Two electrons on a ring with a barrier

Two electrons (ħ = m = 1) move in the continuum on a ring of circumference 4, with −2 ≤ x ≤ 2, in the potential v(x) = 2χ[−0.25, 0.25], where χ is 1 on its interval and 0 elsewhere. They have the softened Coulomb repulsion w(r) = 2/√(r² + 0.0625) along the chord r = (4/π)|sin(πΔx/4)|. E is the lowest singlet without flux. What does a flux Φ of half a quantum do?

Bounds, including those on w and one-electron levels, are rounded outwards (lower ones down, upper ones up). Gaps come from the printed numbers.

The lowest one-electron levels are:
Φ | orbital | free wavenumber | energy to first order in v | certified at least
0 | 1 | 0 | 0 + 0.250 | 0.159
0 | 2, 3 | ±(1/2)π | 1.234 + 0.250 ± 0.225 | 1.256, 1.695
0 | 4, 5 | ±π | 4.935 + 0.250 ± 0.159 | 5.020, 5.380
½ | 1, 2 | ±(1/4)π | 0.308 + 0.250 ± 0.244 | 0.314, 0.690
Dropping w gives E ≥ 2 × 0.159 = 0.318, and w ≥ w(4/π) ≥ 1.541 raises that to 1.859.

A preliminary trial state gives E ≤ 2.74. Bazley's inequality w ≥ P[P(w + c)⁻¹P]⁻¹P − c holds for any projection P and shift c > 0. If P keeps the orbital products with energy under the cutoff 2.74 + c, all others stay at or above 2.74, and a finite matrix gives the bound. For the orbitals (1,1) alone, ⟨w⟩ ≈ 3.153 would become 1/0.21532 − 2 ≈ 2.644 at c = 2. The cutoff 4.74 keeps six singlets and gives 2.722. The final trial state's main configurations in the first eight orbitals have these uncertified weights.
orbitals | energy | in that matrix's lowest state | in the final trial state
(1,1) | 2 × 0.159 = 0.318 | 0.8276 | 0.8177
(2,2) | 2 × 1.256 = 2.512 | 0.1014 | 0.1065
(1,3) | 0.159 + 1.695 = 1.854 | 0.0372 | 0.0392
(3,3) | 2 × 1.695 = 3.390 | 0.0338 | 0.0359
(2,4) | 1.256 + 5.020 = 6.276 | left out | 0.0002
all others | – | under 0.0005 | 0.0005

Rayleigh–Ritz gives upper bounds, and gaps are relative to w's effect, 2.41.
c | cutoff | states | lower | upper | gap | time
2 | 4.74 | 6 | 2.722 | 2.737 | 0.62% | 80 ms
10 | 12.74 | 19 | 2.7291 | 2.7309 | 0.075% | 80 ms
30 | 32.74 | 46 | 2.72988 | 2.73017 | 0.012% | 90 ms
At the fixed cutoff 12.74, c = 0.5 gives 2.7257, c = 5 gives 2.7282, c = 10 gives 2.7291 and c = 11 gives only the omitted states' 12.74 − 11 = 1.74. Altogether 2.72988 ≤ E ≤ 2.73017.

The same method encloses the other states.
state | bound without w | main orbitals and weight | lower | upper | minus E
lowest triplet at Φ = 0 | 1.415 | (1,2), 99% | 3.26108 | 3.26120 | [0.53091, 0.53132]
lowest singlet at Φ = ½ | 0.628 | (1,1), 59% | 3.14106 | 3.14129 | [0.41089, 0.41141]
lowest triplet at Φ = ½ | 1.004 | (1,2), 99% | 2.86297 | 2.86312 | [0.13280, 0.13324]
The flux raises the ground state by between 0.13280 and 0.13324. The ground state is a singlet at Φ = 0 and a triplet at Φ = ½.

Other repulsions give:
w | ground state at Φ = 0 | at Φ = ½ | shift
0.2/√(r² + 0.0625) | singlet [0.62272, 0.62280] | singlet [0.96980, 0.96985] | [0.34700, 0.34713]
0.5/√(r² + 0.0625) | singlet [1.04131, 1.04151] | singlet [1.42789, 1.42805] | [0.38638, 0.38674]
1/√(r² + 0.0625) | singlet [1.66093, 1.66124] | triplet [1.94574, 1.94583] | [0.28450, 0.28490]
3/√(r² + 0.0625) | singlet [3.69330, 3.69349] | triplet [3.76278, 3.76295] | [0.06929, 0.06965]